Free energy of the spin-½ XYZ model on the triangular lattice at T = 12

The infinite triangular lattice has a site at each integer (x,y). Bonds join sites that differ by (1,0), (0,1) or (1,−1). Each site has Pauli matrices X, Y, Z, and H is the sum of XᵢXⱼ − 2 YᵢYⱼ + 4 ZᵢZⱼ over bonds. Bound f = −T ln tr e^(−H/T) per site.

Bounds are rounded outwards (lower ones down, upper ones up). Gaps and their scale Δ come from the printed numbers, and Δ is rounded up.

Cover the lattice with copies of a tile of N sites. The product of their Gibbs states gives Nf ≤ −T ln tr e^(−H_tile/T) + ⟨cut bonds⟩ (Gibbs–Bogoliubov). For a lower bound, put bonds related by H's symmetries in one class, and divide each coupling in the tile by the share of its class that the tiles keep. H is then the mean of that tiling's symmetric images, and as f is concave in H, Nf is at least the scaled tile's free energy.

The tile 1 = (0,−1), 2 = (0,0), repeated by (1,0) and (0,2), has these levels.
even number of ↓: on ↑↑, ↓↓, [4, 3; 3, 4] gives 1, 7
odd number of ↓: on ↑↓, ↓↑, [−4, −1; −1, −4] gives −5, −3
The trace is e^(5/12) + e^(1/4) + e^(−1/12) + e^(−7/12) ≈ 4.279, and the cut bonds average zero, so f ≤ −8.7223. Scaling 1–2 by 6 makes the trace e^(5/2) + e^(3/2) + e^(−1/2) + e^(−7/2) ≈ 17.301, so f ≥ −17.1046.

The tile 1 = (0,0), 2 = (1,0), 3 = (0,1), repeated by (3,0) and (1,1), has these levels.
even number of ↓: on ↑↑↑, ↑↓↓, ↓↑↓, ↓↓↑, [12, 3, 3, 3; 3, −4, −1, −1; 3, −1, −4, −1; 3, −1, −1, −4] gives 3 − 6√3, −3 (×2), 3 + 6√3
odd number of ↓: on ↑↑↓, ↑↓↑, ↓↑↑, ↓↓↓, [−4, −1, −1, 3; −1, −4, −1, 3; −1, −1, −4, 3; 3, 3, 3, 12] gives 3 − 6√3, −3 (×2), 3 + 6√3
The trace is 2e^(0.6160254) + 4e^(1/4) + 2e^(−1.116025) ≈ 9.49437, so f ≤ −9.0027. Scaling 1–2, 1–3, 2–3 by 3 makes the trace 2e^(1.848076) + 4e^(3/4) + 2e^(−3.3481) ≈ 21.2335, so f ≥ −12.2224.

The tile 1 = (0,−1), 2 = (1,−1), 3 = (−1,0), 4 = (0,0), repeated by (2,0) and (0,2), has these levels.
even number of ↓: the characteristic polynomial has the factor E³ − 3E² − 369E − 1805, and the levels are −14.094, 4 − √265, −5.634, −5, −3 (×2), 4 + √265, 22.729
odd number of ↓: −2 − √73, 1 − 2√13, −3 (×2), 1, −2 + √73, 7, 1 + 2√13
With them unrounded, the trace is e^(1.17) + e^(1.02) + e^(0.88) + e^(0.52) + e^(0.47) + … ≈ 21.254, so f ≤ −9.1696. Scaling 1–2, 1–3, 1–4, 2–4, 3–4 by 12/5 makes the trace e^(2.82) + e^(2.46) + e^(2.11) + e^(1.24) + e^(1.13) + … ≈ 54.765, so f ≥ −12.0092.

These are the bounds from the most compact tiles found, with times that leave out that search.
N | bonds kept | f ≥ | f ≤ | time
2 | 1 of 6 | −17.1046 | −8.7223 | <0.01 s
3 | 3 of 9 | −12.2224 | −9.0027 | <0.01 s
4 | 5 of 12 | −12.0092 | −9.1696 | <0.01 s
5 | 7 of 15 | −11.6640 | −9.2616 | <0.01 s
6 | 9 of 18 | −11.5251 | −9.3244 | 0.01 s
7 | 12 of 21 | −11.2523 | −9.4546 | 0.02 s
8 | 14 of 24 | −11.1792 | −9.4737 | 0.03 s
9 | 16 of 27 | −11.1304 | −9.4887 | 0.1 s
10 | 19 of 30 | −11.0168 | −9.5642 | 0.4 s

Now order the sites by y, then x. Give each a shield, a few earlier sites, and let h be its bonds to earlier sites. By strong subadditivity, f is at least the mean over sites of ⟨h⟩ − T[S(site and shield) − S(shield)]. Each term alone is at least −T ln λmax(R), where R is e^(−h/T) traced over the site.
(0,0) has the earlier neighbours (−1,0), (1,−1), (0,−1), and R has eigenvalues 2.140 (×4), 2.319 (×2), 3.171 (×2). Its shield then grows by (2,−1), (3,−1), (−2,0).
So −12 ln(3.171) gives f ≥ −13.85. The Markov entropy decomposition instead minimizes that mean over density matrices that agree wherever their images under H's symmetries overlap, with shields grown to k sites. Its gap to the best tiling's f ≤ −9.5642 is given relative to Δ = 1.93, the most that the best lower bound lets f lie below −T ln 2.
k | unknown averages | f ≥ | gap/Δ | time
3 | 18 | −10.6537 | 56% | 0.06 s
4 | 102 | −10.3229 | 39% | 0.2 s
5 | 468 | −10.2836 | 37% | 2 s
6 | 1584 | −10.2401 | 35% | 120 s

These are some uncertified averages in the density matrices that attain those bounds, with a dash where none of them holds the sites.
average | k = 3 | k = 4 | k = 6
⟨XX⟩ on (0,0), (1,0) | −0.013 | −0.018 | −0.020
⟨YY⟩ on (0,0), (1,0) | 0.199 | 0.187 | 0.186
⟨ZZ⟩ on (0,0), (1,0) | −0.222 | −0.194 | −0.180
⟨ZZ⟩ on (0,0), (2,−1) | 0.735 | 0.237 | 0.100
⟨ZZ⟩ on (−1,0), (2,−1) | – | −0.279 | −0.078
⟨ZZ⟩ on (0,−1), (2,−1) | – | −0.333 | 0.020

For comparison, the high-temperature series −T ln 2 − (63/2)T⁻¹ + 138T⁻² − (1515/4)T⁻³ is no bound. It is set beside the bounds on f here.
T | k = 4 ≥ | tiles ≤ | series
48 | −33.882 | −33.656 | −33.871
24 | −17.779 | −17.351 | −17.736
12 | −10.323 | −9.564 | −10.204
6 | −7.380 | −6.137 | −7.329
3 | −6.739 | −4.906 | −11.274